Squares of differential operators for a quartic dispersion

(a) On the line, with p = −i d/dx, let H = p⁴ + 3p² + (1/2)x⁴ − 6x². Enclose E₀, the infimum of ⟨H⟩.
(b) As in (a), with H = p⁴ + 3p² + 4x⁴ − 6x².
(c) As in (a), with H = p⁴ + 3p² + 6x⁴ − 6x².

Bounds are rounded outwards (lower ones down, upper ones up). Gaps and percentages come from the rounded numbers as printed.

(a) H is real, so take ψ real. Products are reduced by parts: ∫fψψ′ = −½∫f′ψ², ∫fψ′ψ″ = −½∫f′ψ′² and ∫fψψ″ = ∫(½f″ψ² − fψ′²).

The squares
  ‖ψ″‖² = ⟨p⁴⟩
  (1/2)‖x²ψ − 6ψ‖² = ⟨(1/2)x⁴ − 6x² + 18⟩
  3‖ψ′‖² = ⟨3p²⟩
add up to ⟨H + 18⟩, so E₀ ≥ −18.

Mixing xψ′ into the squares does better:
  ‖ψ″ + (31/50)x²ψ + xψ′ − 2ψ‖² = ⟨p⁴ − (6/25)px²p + 3p² + (961/2500)x⁴ − (217/50)x² + 181/25⟩
  (289/2500)‖x²ψ + (400/289)xψ′ − (1500/289)ψ‖² = ⟨(64/289)px²p + (289/2500)x⁴ − (42/25)x² + 1140/289⟩
  (134/7225)‖xψ′ + (151/268)ψ‖² = ⟨(134/7225)px²p − 17667/3872600⟩
  (1/50)‖xψ‖² = ⟨(1/50)x²⟩
These add up to ⟨H + 149813/13400⟩, so E₀ ≥ −149813/13400 > −11.19.

The state e^(−x²/4) has ⟨p⁴⟩ = 3/16, ⟨p²⟩ = 1/4, ⟨x⁴⟩ = 3 and ⟨x²⟩ = 1, so E₀ ≤ 3/16 + 3/4 + 3/2 − 6 = −57/16 < −3.56.

The state (1 + 3x²)e^(−x²/4) has ⟨p⁴⟩ = 231/272, ⟨p²⟩ = 29/68, ⟨x⁴⟩ = 519/17 and ⟨x²⟩ = 77/17, so E₀ ≤ 231/272 + 87/68 + 519/34 − 462/17 = −2661/272 < −9.78.

So −11.19 ≤ E₀ ≤ −9.78, a gap of 20% of the height above the least value of H's Weyl symbol (7.17). Numerically (uncertified) E₀ ≈ −10.833. On the same scale the lower bounds −18.00 and −11.19 miss it by 100% and 5.0%, and the upper bounds −3.56 and −9.78 by 101% and 15%.

(b) The squares
  ‖ψ″ + (1/2)ψ‖² = ⟨p⁴ − p² + 1/4⟩
  4‖x²ψ − (7/8)ψ‖² = ⟨4x⁴ − 7x² + 49/16⟩
  4‖ψ′ + (1/2)xψ‖² = ⟨4p² + x² − 2⟩
add up to ⟨H + 21/16⟩, so E₀ ≥ −21/16 > −1.32.

Mixing xψ′ into the squares does better:
  ‖ψ″ + 2x²ψ + 2xψ′ + (2/5)ψ‖² = ⟨p⁴ − (14/5)p² + 4x⁴ − (52/5)x² + 84/25⟩
  (29/5)‖ψ′ + (25/29)xψ‖² = ⟨(29/5)p² + (125/29)x² − 5⟩
  (13/145)‖xψ‖² = ⟨(13/145)x²⟩
These add up to ⟨H − 41/25⟩, so E₀ ≥ 41/25 = 1.64.

The state e^(−x²/2) has ⟨p⁴⟩ = 3/4, ⟨p²⟩ = 1/2, ⟨x⁴⟩ = 3/4 and ⟨x²⟩ = 1/2, so E₀ ≤ 3/4 + 3/2 + 3 − 3 = 9/4 = 2.25.

The state (1 + x²/2)e^(−3x²/4) has ⟨p⁴⟩ = 171/272, ⟨p²⟩ = 31/68, ⟨x⁴⟩ = 131/153 and ⟨x²⟩ = 29/51, so E₀ ≤ 171/272 + 93/68 + 524/153 − 58/17 = 4919/2448 < 2.01.

So 1.64 ≤ E₀ ≤ 2.01, a gap of 8.9% of the height above the least value of H's Weyl symbol (4.17). Numerically (uncertified) E₀ ≈ 1.923. On the same scale the lower bounds −1.32 and 1.64 miss it by 78% and 6.8%, and the upper bounds 2.25 and 2.01 by 7.8% and 2.1%.

(c) The squares
  ‖ψ″ + (1/3)ψ‖² = ⟨p⁴ − (2/3)p² + 1/9⟩
  6‖x²ψ − (2/3)ψ‖² = ⟨6x⁴ − 8x² + 8/3⟩
  (11/3)‖ψ′ + (8/11)xψ‖² = ⟨(11/3)p² + (64/33)x² − 8/3⟩
  (2/33)‖xψ‖² = ⟨(2/33)x²⟩
add up to ⟨H + 1/9⟩, so E₀ ≥ −1/9 > −0.12.

Mixing xψ′ into the squares does better:
  ‖ψ″ + (39/16)x²ψ + (35/16)xψ′ + (9/16)ψ‖² = ⟨p⁴ − (23/256)px²p − (53/16)p² + (1521/256)x⁴ − (3393/256)x² + 507/128⟩
  (15/256)‖x²ψ + (11/15)xψ′ − ψ‖² = ⟨(121/3840)px²p + (15/256)x⁴ − (63/256)x² + 13/128⟩
  (7/120)‖xψ′‖² = ⟨(7/120)px²p⟩
  (101/16)‖ψ′ + (110/101)xψ‖² = ⟨(101/16)p² + (3025/404)x² − 55/8⟩
  (5/404)‖xψ‖² = ⟨(5/404)x²⟩
These add up to ⟨H − 45/16⟩, so E₀ ≥ 45/16 > 2.81.

The state e^(−2x²/3) has ⟨p⁴⟩ = 4/3, ⟨p²⟩ = 2/3, ⟨x⁴⟩ = 27/64 and ⟨x²⟩ = 3/8, so E₀ ≤ 4/3 + 2 + 81/32 − 9/4 = 347/96 < 3.62.

The state (1 + 2x²/3)e^(−x²) has ⟨p⁴⟩ = 19/17, ⟨p²⟩ = 31/51, ⟨x⁴⟩ = 131/272 and ⟨x²⟩ = 29/68, so E₀ ≤ 19/17 + 31/17 + 393/136 − 87/34 = 445/136 < 3.28.

So 2.81 ≤ E₀ ≤ 3.28, a gap of 10% of the height above the least value of H's Weyl symbol (4.67). Numerically (uncertified) E₀ ≈ 3.170. On the same scale the lower bounds −0.12 and 2.81 miss it by 70% and 7.7%, and the upper bounds 3.62 and 3.28 by 9.6% and 2.4%.